Concavity between exact solutions for a linear rotor in an axial field

(a) A linear rotor has H = L² + V with V = −(14/3) cos θ − cos²θ, in units of its rotational constant. E₀ is its lowest energy. Enclose E₀ using nearby potentials whose lowest states are known in closed form.
(b) As in (a), with V = −(28/3) cos θ − 4 cos²θ.

Bounds, including those on roots, are rounded outwards (lower ones down, upper ones up). Gaps and percentages come from the rounded numbers as printed.

(a) The ground state has no node, so work among functions of θ alone. Here ∇²ψ = ψ″ + ψ′ cot θ, with weight sin θ. With c = cos θ ∈ [−1, 1], V = −c² − 14c/3.

Let λ be the coefficient of c in V, here −14/3. The lowest level E(λ) is a minimum of linear functions, so it is concave. With φ = e^c,
  Hφ = [(λ + 2)c − 1]φ
  H(cφ) = [(λ + 4)c² + c − 2]φ
  H(c²φ) = [(λ + 6)c³ + 5c² − 4c − 2]φ
  H(c³φ) = [(λ + 8)c⁴ + 11c³ − 6c² − 6c]φ
At λ = −2N − 2, H keeps polynomials of degree N in c, times φ. The N + 1 eigenfunctions so found have at most N nodes in 0 < θ < π, so they are the lowest.

N = 0, λ = −2: E = −1.

N = 1, λ = −4: the matrix [[−1, −2], [−2, 1]] has the characteristic polynomial E² − 5, with lowest root −√5, between −2.2361 and −2.236.

N = 2, λ = −6: the matrix [[−1, −2, −2], [−4, 1, −4], [0, −2, 5]] has the characteristic polynomial E³ − 5E² − 17E + 53, with lowest root between −3.6469 and −3.6468.

N = 3, λ = −8: the matrix [[−1, −2, −2, 0], [−6, 1, −4, −6], [0, −4, 5, −6], [0, 0, −2, 11]] has the characteristic polynomial E⁴ − 16E³ + 14E² + 464E − 863, with lowest root between −5.145 and −5.1449.

The chord from N = 1 to 2 lies under the curve, so E₀ ≥ (2/3)(−2.2361) + (1/3)(−3.6469) ≥ −2.7064. The chord from N = 3 to 2, continued, lies over it: E₀ ≤ (5/3)(−3.6468) − (2/3)(−5.145) ≤ −2.648. The chord from N = 0 to 1, continued, lies over it: E₀ ≤ (4/3)(−2.236) − (1/3)(−1) ≤ −2.648.

A rough trial state does no better. Take ψ = 1 + 2c + 3c²/2, so that ψ′ = (−3c − 2) sin θ. Averaging over the normalized measure, ⟨cⁿ⁺²⟩/⟨cⁿ⟩ = (n + 1)/(n + 3) and odd moments vanish, so ⟨c²⟩ = 1/3, ⟨c⁴⟩ = 1/5 and ⟨c⁶⟩ = 1/7. Then
  norm = ⟨9c⁴/4 + 6c³ + 7c² + 4c + 1⟩ = 9/20 + 7/3 + 1 = 227/60
  kinetic = ⟨−9c⁴ − 12c³ + 5c² + 12c + 4⟩ = −9/5 + 5/3 + 4 = 58/15
  potential = ⟨−9c⁶/4 − 33c⁵/2 − 35c⁴ − 110c³/3 − 59c²/3 − 14c/3⟩ = −9/28 − 7 − 59/9 = −3497/252
and E₀ ≤ (58/15 − 3497/252)/(227/60) = −12613/4767 < −2.6458.

So −2.7064 ≤ E₀ ≤ −2.6480, a gap of 2.0% of the zero-point energy (2.97). Numerically (uncertified) E₀ ≈ −2.69333. On the same scale the lower bound misses it by 0.44%, and the upper bounds −2.6480, −2.6480 and −2.6458 by 1.5%, 1.5% and 1.6%.

(b) With c = cos θ ∈ [−1, 1], V = −4c² − 28c/3.

Let λ be the coefficient of c in V, here −28/3. With φ = e^(2c),
  Hφ = [(λ + 4)c − 4]φ
  H(cφ) = [(λ + 8)c² − 2c − 4]φ
  H(c²φ) = [(λ + 12)c³ + 2c² − 8c − 2]φ
  H(c³φ) = [(λ + 16)c⁴ + 8c³ − 12c² − 6c]φ
At λ = −4N − 4, H keeps polynomials of degree N in c, times φ.

N = 0, λ = −4: E = −4.

N = 1, λ = −8: the matrix [[−4, −4], [−4, −2]] has the characteristic polynomial E² + 6E − 8, with lowest root −3 − √17, between −7.1232 and −7.1231.

N = 2, λ = −12: the matrix [[−4, −4, −2], [−8, −2, −8], [0, −4, 2]] has the characteristic polynomial E³ + 4E² − 68E − 16, with lowest root between −10.3941 and −10.394.

N = 3, λ = −16: the matrix [[−4, −4, −2, 0], [−12, −2, −8, −6], [0, −8, 2, −12], [0, 0, −4, 8]] has the characteristic polynomial E⁴ − 4E³ − 196E² + 848E + 2560, with lowest root between −13.7521 and −13.752.

The chord from N = 1 to 2 lies under the curve, so E₀ ≥ (2/3)(−7.1232) + (1/3)(−10.3941) ≥ −8.2135. The chord from N = 3 to 2, continued, lies over it: E₀ ≤ (5/3)(−10.394) − (2/3)(−13.7521) ≤ −8.1552. The chord from N = 0 to 1, continued, lies over it: E₀ ≤ (4/3)(−7.1231) − (1/3)(−4) ≤ −8.1641.

A rough trial state does no better. Take ψ = 1 + 6c + 6c², so that ψ′ = (−12c − 6) sin θ. Averaging over the normalized measure, ⟨cⁿ⁺²⟩/⟨cⁿ⟩ = (n + 1)/(n + 3) and odd moments vanish, so ⟨c²⟩ = 1/3, ⟨c⁴⟩ = 1/5 and ⟨c⁶⟩ = 1/7. Then
  norm = ⟨36c⁴ + 72c³ + 48c² + 12c + 1⟩ = 36/5 + 16 + 1 = 121/5
  kinetic = ⟨−144c⁴ − 144c³ + 108c² + 144c + 36⟩ = −144/5 + 36 + 36 = 216/5
  potential = ⟨−144c⁶ − 624c⁵ − 864c⁴ − 496c³ − 116c² − 28c/3⟩ = −144/7 − 864/5 − 116/3 = −24364/105
and E₀ ≤ (216/5 − 24364/105)/(121/5) = −19828/2541 < −7.8032.

So −8.2135 ≤ E₀ ≤ −8.1641, a gap of 0.96% of the zero-point energy (5.13). Numerically (uncertified) E₀ ≈ −8.20124. On the same scale the lower bound misses it by 0.24%, and the upper bounds −8.1552, −8.1641 and −7.8032 by 0.90%, 0.72% and 7.8%.